Weighted Anderson clusters for the spin-1 Heisenberg two-leg ladder with biquadratic exchange

Each cell n ∈ ℤ has spins aₙ and bₙ of length 1 (ħ = 1), and

H = Σₙ [aₙ·aₙ₊₁ + bₙ·bₙ₊₁ − 2 aₙ·bₙ − 0.5 [(aₙ·aₙ₊₁)² + (bₙ·bₙ₊₁)²] + (aₙ·bₙ)²].

Bound the ground-state energy per cell, e, by sharing each coupling among its copies in a finite cluster, equally and then optimally.

Gaps come from the printed, rounded bounds.

If the translates of K add up to H, then e is at least K's lowest level. All bounds are verified and rounded outwards. On the consecutive sites a₁, b₁, a₂, b₂ (written a₁…b₂), equal shares give

K = a₁·a₂ + b₁·b₂ − a₁·b₁ − a₂·b₂ − (1/2) [(a₁·a₂)² + (b₁·b₂)²] + (1/2) [(a₁·b₁)² + (a₂·b₂)²].

For total spin 0, with a₁ + b₁ of length 0, 1 or 2, the matrix is [[20/3, −5√3/3, −√5/3], [−5√3/3, 0, −2√15/3], [−√5/3, −2√15/3, −20/3]]. The sectors of K begin at −2√15 ≈ −7.746 for total spin 0 (3 multiplets), −6.131 for 1 (6), −4.153 for 2 (6), −2 for 3 (3) and 0 for 4 (1). So e ≥ −7.746.

On a₁…b₃, equal shares give

K = (1/2) (a₁·a₂ + a₂·a₃ + b₁·b₂ + b₂·b₃) − (2/3) (a₁·b₁ + a₂·b₂ + a₃·b₃) − (1/4) [(a₁·a₂)² + (a₂·a₃)² + (b₁·b₂)² + (b₂·b₃)²] + (1/3) [(a₁·b₁)² + (a₂·b₂)² + (a₃·b₃)²].

The lowest sectors of K begin at −4.173 for total spin 0 (15 multiplets), −5.137 for 1 (36), −6.2185 for 2 (40) and −4.708 for 3 (29). So e ≥ −6.219.

The lowest multiplet has ⟨a₁·b₁⟩ = 0.91, ⟨a₂·b₂⟩ = 0.83 and ⟨a₃·b₃⟩ = 0.91; ⟨(a₁·b₁)²⟩ = 1.008, ⟨(a₂·b₂)²⟩ = 1.018 and ⟨(a₃·b₃)²⟩ = 1.008. To first order, moving part of a positive coupling to a copy with a higher mean, or of a negative coupling to a copy with a lower mean, raises the level. Optimizing and rounding gives

K = 0.5 a₁·a₂ + 0.5 a₂·a₃ + 0.5 b₁·b₂ + 0.5 b₂·b₃ + 0.25 a₁·b₁ − 2.5 a₂·b₂ + 0.25 a₃·b₃ − 0.25 (a₁·a₂)² − 0.25 (a₂·a₃)² − 0.25 (b₁·b₂)² − 0.25 (b₂·b₃)² + 0.25 (a₁·b₁)² + 0.5 (a₂·b₂)² + 0.25 (a₃·b₃)².

The lowest sectors of K begin at −5.499 for total spin 0, −6.029 for 1, −6.112 for 2 and −4.682 for 3. So e ≥ −6.112. This cluster's −6.110 in the table below uses the shares before rounding.

Matrix-product states of bond dimension χ give e ≤ −5.278 (χ = 2), −5.674 (χ = 4), −5.805 (χ = 8), −5.839 (χ = 16), −5.851 (χ = 32) and −5.853 (χ = 48). For 8 of the 12 clusters tried, picked by their results, the table has the lower bound with equal shares, that level's total spin, and the bound with optimized shares. A gap is the distance to −5.853 as a fraction of |e| ≈ 5.853.

cluster | spins | states | equal shares | total spin | gap | optimized | gap | time
a₁…b₂ | 4 | 81 | −7.746 | 0 | 32% | −7.746 | 32% | 0.02 s
a₁…a₃ | 5 | 243 | −6.813 | 1 | 16% | −6.798 | 16% | 0.06 s
a₁…b₃ | 6 | 729 | −6.219 | 2 | 6.3% | −6.110 | 4.4% | 0.3 s
a₁…a₄ | 7 | 2187 | −6.259 | 1 | 6.9% | −6.108 | 4.4% | 0.8 s
b₁…b₄ | 7 | 2187 | −6.259 | 1 | 6.9% | −6.108 | 4.4% | 0.7 s
a₁…b₄ | 8 | 6561 | −6.305 | 0 | 7.7% | −6.099 | 4.2% | 9 s
b₁…a₅ | 8 | 6561 | −6.321 | 0 | 8.0% | −6.107 | 4.3% | 6 s
a₁…a₅ | 9 | 19683 | −6.166 | 1 | 5.3% | −6.030 | 3.0% | 13 s

So −6.030 ≤ e ≤ −5.853. The lower bound comes from the row a₁…a₅, whose shares are listed below. Optimized, a₁…b₃ already beats the −6.166 of nine spins with equal shares. On b₁…b₄ optimizing gains 0.151. With the rest kept equal, reweighting aₙ·aₙ₊₁ and bₙ·bₙ₊₁ alone recovers 47% of the unrounded gain; aₙ·bₙ alone, 22%; (aₙ·aₙ₊₁)² and (bₙ·bₙ₊₁)² alone, 43%; (aₙ·bₙ)² alone, 3% (separate gains need not add up).

On a₁…a₅, the rounded shares below, listed from left to right, prove e ≥ −6.030. At the optimum, some state of the lowest level gives all copies of a term one mean. The means are uncertified.

term | copies' means at equal shares | new shares | common mean at the optimum | trial state
aₙ·aₙ₊₁ | −1.49, −1.22, −1.23, −1.57 | 0.21, 0.35, 0.34, 0.1 | −1.327 | −1.295
bₙ·bₙ₊₁ | −1.54, −1.12, −1.55 | 0.2, 0.56, 0.24 | −1.371 | −1.295
aₙ·bₙ | 0.92, 0.88, 0.89, 0.86 | 0.17, −0.97, −1.14, −0.06 | 0.912 | 0.923
(aₙ·aₙ₊₁)² | 2.75, 2.34, 2.35, 2.91 | −0.1, −0.22, −0.13, −0.05 | 2.481 | 2.423
(bₙ·bₙ₊₁)² | 2.85, 2.23, 2.85 | −0.13, −0.2, −0.17 | 2.547 | 2.423
(aₙ·bₙ)² | 1.01, 1.01, 1.01, 1.01 | 0.08, 0.36, 0.4, 0.16 | 1.007 | 1.006

Periodic rings have the uncertified energies per cell −4.2027 for 3 cells (above [−6.030, −5.853]), −6.0979 for 4 (below) and −5.3013 for 5 (above).